Adding strictly correlated electrons to 6 sites of a triangular lattice

A finite lattice model has any number of electrons, at most one per site. Along two unit vectors at 60°, the sites are A (1,0), B (0,1), C (4,0), D (5,0), E (3,1), F (4,2):

   A     C D
  B     E
           F

The Coulomb pair energy 36/r is rounded to w = 36, 21, 18, 14, 12, 10, 9, 8, 8 at squared distances r² = 1, 3, 4, 7, 9, 13, 16, 19, 21. For 0 ≤ x ≤ 0.8 the mean occupations are ρ = A 0.1 + x, B 0.4, C 0.8, D 0.2 + x, E 0.9, F x. A plan is a mixture of configurations (lists of occupied sites) with these means, and V(x) is the least mean repulsion of any plan.

The pair energies are
   B  C  D  E  F
A 36 12  9 14  8
B    10  8 12  8
C       36 36 18
D          21 21
E             21

Lower bounds. For a potential u on the sites, let c be the least of repulsion minus summed u over the 64 configurations. Averaging over a plan gives V(x) ≥ c + Σ u_i ρ_i(x), a line of slope u_A + u_D + u_F. Each u below is optimal at the stated x, and a configuration that attains c is in brackets.
1. At x = 0, u = (25, 22, 62, 45, 49, 26) has c = 57 − 132 = −75 (ACD) and Σuρ = 114 + 96x, so V ≥ 39 + 96x.
2. At x = 0.8, u = (69, 64, 102, 87, 94, 68) has c = 166 − 390 = −224 (ABCDF) and Σuρ = 216.1 + 224x, so V ≥ −7.9 + 224x.
3. Lines 1 and 2 cross at x ≈ 0.37, where u = (34, 30, 83, 65, 71, 47) has c = 109 − 235 = −126 (ACEF) and Σuρ = 158.7 + 146x, so V ≥ 32.7 + 146x.
4. Lines 1 and 3 cross at x ≈ 0.13, where u = (25, 22, 74, 57, 62, 39) has c = 38 − 138 = −100 (ACF) and Σuρ = 137.7 + 121x, so V ≥ 37.7 + 121x.
5. Lines 2 and 3 cross at x ≈ 0.52, where u = (61, 56, 84, 69, 74, 50) has c = 100 − 260 = −160 (ABDE) and Σuρ = 176.1 + 180x, so V ≥ 16.1 + 180x.
6. Lines 1 and 4 cross at x ≈ 0.05, where u = (25, 22, 74, 57, 61, 38) has c = 57 − 156 = −99 (ACD) and Σuρ = 136.8 + 120x, so V ≥ 37.8 + 120x.
7. Lines 3 and 5 cross at x ≈ 0.49, where u = (34, 30, 83, 68, 73, 50) has c = 104 − 235 = −131 (ACDF) and Σuρ = 161.1 + 152x, so V ≥ 30.1 + 152x.
8. Lines 2 and 5 cross at x ≈ 0.55, where u = (67, 62, 90, 75, 80, 56) has c = 166 − 350 = −184 (ABCDF) and Σuρ = 190.5 + 198x, so V ≥ 6.5 + 198x.
9. Lines 3 and 7 cross at x ≈ 0.43, where u = (34, 30, 83, 66, 71, 48) has c = 104 − 231 = −127 (ACDF) and Σuρ = 158.9 + 148x, so V ≥ 31.9 + 148x.
10. Lines 2 and 8 cross at x ≈ 0.55, where u = (67, 62, 102, 87, 92, 68) has c = 166 − 386 = −220 (ABCDF) and Σuρ = 213.3 + 222x, so V ≥ −6.7 + 222x.

Upper bounds. At both ends, and wherever the highest line changes, a plan attains it:
x = 0: 0.5 CE + 0.2 BCE + 0.2 BDE + 0.1 AC costs 0.5·36 + 0.2·58 + 0.2·41 + 0.1·12 = 39.
Lines 1 and 6, x = 1.2/24 = 0.05: 0.45 CE + 0.25 BCE + 0.1 ADE + 0.1 BDE + 0.05 ACF + 0.05 BCD costs 0.45·36 + 0.25·58 + 0.1·44 + 0.1·41 + 0.05·38 + 0.05·54 = 43.8.
Lines 6 and 4, x = 0.1: 0.3 BCE + 0.3 CE + 0.1 ACF + 0.1 ADE + 0.1 BDE + 0.1 CDE costs 0.3·58 + 0.3·36 + 0.1·38 + 0.1·44 + 0.1·41 + 0.1·93 = 49.8.
Lines 4 and 3, x = 5/25 = 0.2: 0.4 BCE + 0.2 ADE + 0.2 CDE + 0.1 ACF + 0.1 CEF costs 0.4·58 + 0.2·44 + 0.2·93 + 0.1·38 + 0.1·75 = 61.9.
Lines 3 and 9, x = 0.8/2 = 0.4: 0.3 BCDE + 0.2 ACEF + 0.2 ADE + 0.1 ACF + 0.1 BCEF + 0.1 CDE costs 0.3·123 + 0.2·109 + 0.2·44 + 0.1·38 + 0.1·105 + 0.1·93 = 91.1.
Lines 9 and 7, x = 1.8/4 = 0.45: 0.3 BCDE + 0.25 ACEF + 0.2 ADE + 0.1 ACDF + 0.1 BCEF + 0.05 CDE costs 0.3·123 + 0.25·109 + 0.2·44 + 0.1·104 + 0.1·105 + 0.05·93 = 98.5.
Lines 7 and 5, x = 14/28 = 0.5: 0.4 BCDE + 0.3 ACEF + 0.1 ACDF + 0.1 ADE + 0.1 ADEF costs 0.4·123 + 0.3·109 + 0.1·104 + 0.1·44 + 0.1·94 = 106.1.
Lines 5 and 8, x = 9.6/18 = 8/15: 11/30 BCDE + 4/15 ACEF + 1/6 ADEF + 0.1 ACDF + 1/15 ACDE + 1/30 ABDE costs (11/30)·123 + (4/15)·109 + (1/6)·94 + 0.1·104 + (1/15)·128 + (1/30)·100 = 112.1.
Lines 8 and 10, x = 13.2/24 = 0.55: 0.35 BCDE + 0.25 ACEF + 0.2 ADEF + 0.1 ACDE + 0.05 ABCDF + 0.05 ACDF costs 0.35·123 + 0.25·109 + 0.2·94 + 0.1·128 + 0.05·166 + 0.05·104 = 115.4.
Lines 10 and 2, x = 1.2/2 = 0.6: 0.3 BCDE + 0.2 ACEF + 0.2 ADEF + 0.1 ABCDF + 0.1 ACDE + 0.1 ACDEF costs 0.3·123 + 0.2·109 + 0.2·94 + 0.1·166 + 0.1·128 + 0.1·196 = 126.5.
x = 0.8: 0.5 ACDEF + 0.2 ABDEF + 0.1 ABCDF + 0.1 ACDE + 0.1 BCDE costs 0.5·196 + 0.2·158 + 0.1·166 + 0.1·128 + 0.1·123 = 171.3.
Mixing neighbouring plans attains it in between, so V is exact throughout. Its greatest sag below its end-to-end chord is 15.59, and relative to that the largest gap was 77% with 2 lines, 12% with 3, 7.0% with 4, 2.1% with 5 or 6, 1.4% with 7 and 0.59% with 8 or 9.

At a kink two potentials are optimal, so their difference stops a combination of counts n from fluctuating:
x | slope | in every optimal plan
0.05 | 96 → 120 | n(CDEF) = 2
0.1 | 120 → 121 | n(EF) = 1
0.2 | 121 → 146 | 9n(ACE) + 8n(BDF) = 26
0.4 | 146 → 148 | n(DF) = 1
0.45 | 148 → 152 | n(DEF) = 2
0.5 | 152 → 180 | 27n(A) + 26n(B) + n(CDE) = 29, and also n(AB) = 1
8/15 | 180 → 198 | n(ABCDEF) = 4
0.55 | 198 → 222 | n(CDEF) = 3
0.6 | 222 → 224 | n(ABE) = 2
For any bias b between 152 and 180, V(x) − bx is least at x = 0.5. Of the slope's overall rise of 128, the kinks where the total number is sharp carry 25 at x = 0.2 (three electrons) and 18 at x = 8/15 (four electrons).